Spectral gap of a quantum graph with nine vertices and 17 wires

The wires are BI, DG of length 1; AF, BD, EH, GH of length 2; AB, AI, BC, CD of length 3; AG, BF, CF, DE, EF, FH, HI of length 4. The Hamiltonian is −d²/dx², with ψ continuous and outgoing slopes that add up to zero at each vertex, so λ₁ = 0. Bound the gap λ₂. Does deleting a wire raise it or lower it?

Bounds are rounded outwards (lower ones down, upper ones up). Percentages and ratios come from the printed bounds.

No single cut disconnects the graph, so rearrangement compares it with a ring of the same length 50: λ₂ ≥ π²/625 ≥ 0.0157.

From above, take ψ linear on each wire, with A = −4, B = −5, C = −6, D = 0, E = 10, F = 0, G = 2, H = 7, I = −4.

wire | ℓ | ∫ψ′² | ∫ψ | ∫ψ²
AB | 3 | 1/3 | −27/2 | 61
AF | 2 | 8 | −4 | 32/3
AG | 4 | 9 | −4 | 16
AI | 3 | 0 | −12 | 48
BC | 3 | 1/3 | −33/2 | 91
BD | 2 | 25/2 | −5 | 50/3
BF | 4 | 25/4 | −10 | 100/3
BI | 1 | 1 | −9/2 | 61/3
CD | 3 | 12 | −9 | 36
CF | 4 | 9 | −12 | 48
DE | 4 | 25 | 20 | 400/3
DG | 1 | 4 | 1 | 4/3
EF | 4 | 25 | 20 | 400/3
EH | 2 | 9/2 | 17 | 146
FH | 4 | 49/4 | 14 | 196/3
GH | 2 | 25/2 | 9 | 134/3
HI | 4 | 121/4 | 6 | 148/3
all | 50 | 2063/12 | −7/2 | 2863/3

With its mean removed, λ₂ ≤ (2063/12)/(2863/3 − (−7/2)²/50) = 103150/572453 ≤ 0.1802.

On all such functions, ∫ψ′² − 0.15∫ψ² has the diagonal (0.8167, 1.767, 0.4167, 1.583, 0.5, 0.6, 1.4, 0.9, 1.183) and the off-diagonals −1.025 for ℓ = 1, −0.55 for ℓ = 2, −0.4083 for ℓ = 3 and −0.35 for ℓ = 4. Of its pivots 0.817, 1.56, 0.310, 0.406, 0.199, −12.9, 1.09, 0.623, 0.696, one is negative, so these functions' gap exceeds 0.15. The rest of a general ψ vanishes at the vertices, adds its energy without a cross term, and costs at least π²/16. By Cauchy–Schwarz, 1/λ₂ ≤ 1/0.15 + 16/π², so λ₂ ≥ 0.1206. Dividing the wires into equal elements, the same two arguments give:

length | nodes | lower | upper | width/upper | time
1 | 42 | 0.1561 | 0.1587 | 1.6% | 2 ms
1/2 | 92 | 0.15646 | 0.15709 | 0.40% | 6 ms
1/4 | 192 | 0.15654 | 0.15671 | 0.11% | 20 ms
1/8 | 392 | 0.156569 | 0.156609 | 0.026% | 0.1 s

On a wire of length ℓ, a solution of energy k² is fixed by its end values, which allows an exact count. The number of levels below k² is Σ⌊kℓ/π⌋ plus the number of negative Gaussian pivots of the vertex matrix with diagonal Σ cot kℓ and off-diagonals −1/sin kℓ.

Here every kℓ is below π, so only the pivots count.

k | pivots, A to I | count
0.39569 | 1.78, 3.53, 0.466, −1.67, 1.56, 9.86, 2.08, 0.449, 0.0014 | 1
0.3957 | 1.78, 3.53, 0.466, −1.68, 1.56, 9.85, 2.08, 0.449, −0.00039 | 2

The count alone gives 0.1565705 ≤ λ₂ ≤ 0.1565785, and its lower bound is 10 times the first one.

Deleting a wire removes both a connection and some length. The same count is repeated for each wire.

deleted | trial ψ at its vertices | new λ₂ ≥ | new λ₂ ≤ | change of midpoint
HI | 7, −4 | 0.13264 | 0.13265 | −15%
DE | 0, 10 | 0.14314 | 0.14316 | −8.6%
EF | 10, 0 | 0.13848 | 0.13849 | −12%
FH | 0, 7 | 0.14650 | 0.14651 | −6.4%
AG | −4, 2 | 0.14622 | 0.14623 | −6.6%
CD | −6, 0 | 0.13503 | 0.13504 | −14%
CF | −6, 0 | 0.14667 | 0.14668 | −6.3%
BD | −5, 0 | 0.12727 | 0.12728 | −19%
BF | −5, 0 | 0.15150 | 0.15151 | −3.2%
GH | 2, 7 | 0.12728 | 0.12729 | −19%
AF | −4, 0 | 0.11719 | 0.11720 | −25%
EH | 10, 7 | 0.13389 | 0.13390 | −14%
DG | 0, 2 | 0.12233 | 0.12234 | −22%
AB | −4, −5 | 0.16243 | 0.16244 | +3.7%
BC | −5, −6 | 0.15545 | 0.15546 | −0.71%
BI | −5, −4 | 0.12419 | 0.12420 | −21%
AI | −4, −4 | 0.16104 | 0.16105 | +2.9%

Among these, the largest rise is 3.7%, for AB, and the largest fall is 25%, for AF.